Weighted clusters for the spin-1/2 XY model on the maple-leaf lattice with the short diagonals of its hexagons, J = (1, 1, 1, 1), Δ = 0

Spins 1/2 sit on the infinite maple-leaf lattice with the short diagonals of its hexagons. Its 2D cell has six sites (A1 to A6), and A2(0,1) is A2 shifted by (0,1) cells. Each cell's 21 bonds form four symmetry classes:
class 1, J₁ = 1: A1–A2(0,1), A1–A5(−1,0), A2–A5(−1,−1), A3–A4(0,1), A3–A6(1,1), A4–A6(1,0) (making triangles)
class 2, J₂ = 1: A1–A4(−1,0), A2–A3(0,−1), A5–A6(1,1) (making dimers)
class 3, J₃ = 1: A1–A3, A1–A6, A2–A4, A2–A6, A3–A5, A4–A5 (making hexagons)
class 4, J₄ = 1: A1–A2, A1–A5, A2–A5, A3–A4, A3–A6, A4–A6 (short diagonals, making triangles)
H = Σ J (SˣᵢSˣⱼ + SʸᵢSʸⱼ + Δ SᶻᵢSᶻⱼ) counts each bond once, with Δ = 0 and ħ = 1. Bound the ground-state energy per site, e.

Bounds are rounded outwards (lower ones down, upper ones up), and a tiny safety margin can shift even round values. Gaps and percentages come from the printed numbers.

Let t₁, t₂, t₃, t₄ be the means of ⟨SˣSˣ + SʸSʸ⟩ over each class and z₁, z₂, z₃, z₄ those of ⟨SᶻSᶻ⟩ over each class. Then e = t₁ + 0.5 t₂ + t₃ + t₄. One bond splits by its total Sᶻ, with levels −0.5, 0.5, 0. Term by term, e ≥ −(7/2) × 0.5 = −1.7500.

Any state bounds e from above. These repeat a unit along the given cell vectors, perhaps with commuting or disjoint gates on top, so that interval arithmetic can evaluate them on the infinite lattice.
optimized unit | repeated by | e ≤
24 unentangled spins | (2,0) (0,2) | −0.375 + 10⁻⁶
24 spins with 84 commuting gates exp(−iθSᶻSᶻ), one a bond, in local axes | (2,0) (0,2) | −0.4074
one 16-site and one 8-site cluster | (2,0) (0,2) | −0.3997
one 16-site and one 8-site cluster joined by six 4-site gates | (2,0) (0,2) | −0.4130

For Anderson's cluster bound, spread one cell's total couplings, 6 for t₁, 3 for t₂, 6 for t₃, 6 for t₄, 0 for z₁, 0 for z₂, 0 for z₃ and 0 for z₄, over the matching terms in a cluster, to make an operator W. Averaged over its symmetry copies, ⟨W⟩ = 6e in the ground state, so e ≥ λ/6 for its lowest eigenvalue λ. The weights can be tuned, and other terms added with weights that cancel over equivalent places, since neither changes that average. These are six of 50 clusters tried with tuned weights, each the best trade-off of bound and simplicity in its size range, except V, picked as a weaker contrast:
I, A1 with five of its seven neighbours: A1, A3, A6, A2, A5, A2(0,1)
II, A1 with its seven neighbours: A1, A4(−1,0), A5(−1,0), A2(0,1), A3, A6, A2, A5
III, A1 with its seven neighbours and two further sites: A1, A4(−1,0), A5(−1,0), A2(0,1), A3, A6, A2, A5, A4, A6(1,1)
IV, A1 with its seven neighbours and four further sites: A1, A4(−1,0), A5(−1,0), A2(0,1), A3, A6, A2, A5, A4, A6(0,1), A4(0,1), A6(1,1)
V, a class-4 triangle with nine of its twelve neighbours: A1, A2, A5, A3, A4, A6, A3(0,−1), A4(−1,0), A6(1,1), A1(1,0), A2(0,1), A5(−1,−1)
VI, A1 with its seven neighbours and six further sites: A1, A4(−1,0), A5(−1,0), A2(0,1), A3, A6, A2, A5, A4, A6(0,1), A4(0,1), A3(−1,−1), A5(−1,−1), A6(1,1)

The table has certified lower bounds on e, with the number of free weights in brackets. The gap is from a row's best bound to the best trial state's energy, relative to that energy's magnitude, 0.4130.
cluster | sites | bonds by class | equal weights | tuned weights | added pair terms | added four-site terms | gap | seconds
I | 6 | 1+1+4+4 | −0.9038 | −0.6322 (12) | −0.6319 (14) | −0.6319 (36) | 53% | 0.2
II | 8 | 4+2+5+4 | −0.6357 | −0.4851 (22) | −0.4838 (30) | not run | 17% | 0.5
III | 10 | 5+3+7+6 | −0.5852 | −0.4780 (34) | −0.4731 (58) | not run | 15% | 3
IV | 12 | 7+4+9+7 | −0.5448 | −0.4671 (46) | −0.4629 (92) | not run | 12% | 13
V | 12 | 6+6+6+6 | −0.5994 | none free | none free | not run | 45% | 0.3
VI | 14 | 10+5+10+7 | −0.5421 | −0.4605 (56) | not run | not run | 12% | 31
On VI, tuned weights close 63% of the gap from −0.5421. The 10 sites of III beat the 12 of V by 0.1263.

Number the sites of V from 1 to 12. Equal weights put 1 for t₁ on 1–11, 2–12, 3–10, 4–9, 5–7, 6–8; 0.5 for t₂ on 1–8, 2–7, 3–9, 4–11, 5–10, 6–12; 1 for t₃ on 1–4, 1–6, 2–5, 2–6, 3–4, 3–5; 1 for t₄ on 1–2, 1–3, 2–3, 4–5, 4–6, 5–6; 0 for z₁ on 1–11, 2–12, 3–10, 4–9, 5–7, 6–8; 0 for z₂ on 1–8, 2–7, 3–9, 4–11, 5–10, 6–12; 0 for z₃ on 1–4, 1–6, 2–5, 2–6, 3–4, 3–5; 0 for z₄ on 1–2, 1–3, 2–3, 4–5, 4–6, 5–6. For total Sᶻ = 0, 1, 2, 3, 4, W's lowest levels are −3.5959, −3.3851, −3.1043, −2.7408, −2.0402, and no other sector goes below the least of them. Interval Cholesky factorization proves W ≥ −3.5960, so e ≥ −0.5994.

The best lower bound is the table's entry for VI with tuned weights, whose certificate isn't printed. So −0.4605 ≤ e ≤ −0.4130, which is 0.0380 to 0.0855 below the unentangled state's −0.375.
uncertified mean | optimum of cluster VI | best trial state | difference × coefficient in e
t₁ | −0.1290 | −0.1031 | 0.0259
t₂ | −0.1214 | −0.0975 | 0.0120
t₃ | −0.1296 | −0.1311 | −0.0015
t₄ | −0.1412 | −0.1301 | 0.0111
z₁ | −0.0429 | −0.0215 | 0.0000
z₂ | −0.0381 | −0.0181 | 0.0000
z₃ | −0.0443 | −0.0308 | 0.0000
z₄ | −0.0461 | −0.0284 | 0.0000
The last column adds up to 0.0475, which is cluster VI's gap.

Retuning cluster IV, without added terms, at other values of Δ gives these bounds, beside some of its uncertified means:
Δ | e ≥ | z₁ | z₂ | z₃ | z₄
−0.6 | −0.5251 | 0.25 | 0.25 | 0.25 | 0.25
−0.4 | −0.4131 | −0.04 | −0.03 | −0.03 | −0.02
−0.2 | −0.4374 | −0.04 | −0.04 | −0.04 | −0.04
0.2 | −0.5007 | −0.05 | −0.05 | −0.05 | −0.05
0.4 | −0.5374 | −0.05 | −0.05 | −0.05 | −0.06
0.8 | −0.6181 | −0.06 | −0.06 | −0.06 | −0.07
Used as a trial state at another Δ, the original ground state has energy e + (z₁ + 0.5 z₂ + z₃ + z₄)(Δ), which can't be below that row's bound. Since e ≤ −0.4130, Δ = 0.8 gives z₁ + 0.5 z₂ + z₃ + z₄ ≥ (−0.6181 + 0.4130)/0.8 ≥ −0.257 and Δ = −0.4 gives z₁ + 0.5 z₂ + z₃ + z₄ ≤ (−0.4131 + 0.4130)/(−0.4) ≤ 0.001.